A moment hierarchy for spins 1 on a polyhedron of 9 quadrilaterals and 6 hexagons

All 23 sites have spin s = 1. H = Σ J Sᵢ·Sⱼ over 36 bonds:
J = 1 on the path 1–2–…–23, 1–10, 1–12, 2–5, 3–8, 4–7, 6–13, 9–14, 10–23, 11–18, 12–15, 14–23, 16–21, 17–20, 19–22
It has 9.4×10¹⁰ states and 12 site symmetries. Enclose its ground-state energy E₀.

Bounds are rounded outwards (lower ones down, upper ones up). Gaps and percentages come from the printed bounds.

Luttinger–Tisza. As a matrix, J + diag(μ) ⪰ 0 for μ = 3 on {1…9,11,13,15…23} and 4 on {10,12,14}. Then H + ½Σ μSᵢ² is a sum of squares, and E₀ ≥ −½Σ μ s(s+1) = −½(20×3×2 + 3×4×2) ≥ −72.000. With s² instead, unentangled states have ⟨H⟩ ≥ −36.000.

Or split H into solvable pieces and their symmetry images, and add up the minima. S(A) sums the spins on the sites A:
  S₁₀·S(1,9,11,23) ≥ −1×(4 + 1) = −5; likewise S₁₂·S(1,11,13,15) and S₁₄·S(9,13,15,23)
  S₂·S(1,3,5) ≥ −1×(3 + 1) = −4 [6 images]
  S₄·S(3,5,7) ≥ −1×(3 + 1) = −4; likewise S₂₀·S(17,19,21)
So E₀ ≥ −3×5 − 6×4 − 2×4 = −47. Luttinger–Tisza's optimum would make S₁₀·S(1,9,11,23) ≈ −8.0, below its minimum.

Singlets on 2–5, 3–8, 4–7, 6–13, 9–14, 10–23, 11–18, 12–15, 16–21, 17–20, 19–22 give E₀ ≤ −11×2 = −22.

Matrix-product states of spin 1 keeping 10, 30, 100 and 300 multiplets (16 s) certify E₀ ≤ −44.104, −44.348, −44.360 and −44.360. From below, minimize ⟨H⟩ over moments that obey ⟨O†O⟩ ≥ 0 for O in a growing span of operators, and two commutator conditions that any ground state meets. Quadratics are Sᵢ·Sⱼ, Sᵢ×Sⱼ and the symmetric traceless tensors SᵢᵃSⱼᵇ (also with i = j). Gaps are relative to the best trial energy, −44.360:
  the identity and the 23 spins, which is Luttinger–Tisza with the best μ (36 moments, <0.1 s): E₀ ≥ −72.000, gap 62%
  + quadratics on the 36 bonds (312 moments, 0.1 s): E₀ ≥ −45.719, gap 3.1%
  + quadratics on 96 pairs within distance 2 (1219 moments, 2 s): E₀ ≥ −45.003, gap 1.4%
  + ⟨[H, Sᵢ·Sⱼ×Sₖ]⟩ = 0 on connected sites (1219 moments, 2 s): no gain at this precision
  + ⟨[O†, [H, O]]⟩ ≥ 0 on bonds (1219 moments, 2 s): no gain at this precision
So −1.9567 ≤ E₀/23 ≤ −1.9286. Entanglement gains at least −36 + 44.36 = 8.36, and the enclosure's width, 0.643, is 7.7% of that.

The quadratics gain 26.997 in reaching −45.003. That bound falls to −47.162 (8% of the gain lost) without Sᵢ·Sⱼ, falls to −56.477 (43% of the gain lost) without Sᵢ×Sⱼ and barely changes without the tensors.

Uncertified mean ⟨Sᵢ·Sⱼ⟩ in the last relaxation (trial state in brackets), for 75 of the 253 pairs:
  distance 1: −1.286 (−1.236) on 6 pairs like 1–2, −1.196 (−1.185) on 12 pairs like 1–10, −1.264 (−1.254) on 12 pairs like 2–3, −1.294 (−1.280) on 6 pairs like 3–4
  distance 2: 0.849 (0.837) on 12 pairs like 1–3, 0.871 (0.881) on 6 pairs like 1–9, 0.903 (0.908) on 3 pairs like 1–11
  distance 3: −0.830 (−0.802) on 6 pairs like 1–4
  distance 4: 0.861 (0.773) on 6 pairs like 1–7
  distance 5: −0.720 (−0.683) on 6 pairs like 1–20
The pieces' gap of 6.0% arises as the trial state's unrounded correlations give S₁₀·S(1,9,11,23) ≈ −4.74 against −5, S₂·S(1,3,5) ≈ −3.74 against −4 and S₄·S(3,5,7) ≈ −3.84 against −4.

With ⟨H⟩ at most the trial energy, quadratics and commutators certify that in any ground state ⟨Sᵢ·Sⱼ⟩, averaged over the 12 pairs like 1–10, is in [−1.226, −1.12], below the unentangled limit −1. Likewise 0.1 ≤ S(S+1) ≤ 9.6, so the total spin is between 1 and 2. As no loop is frustrated, Lieb–Mattis does better, and gives exactly 1.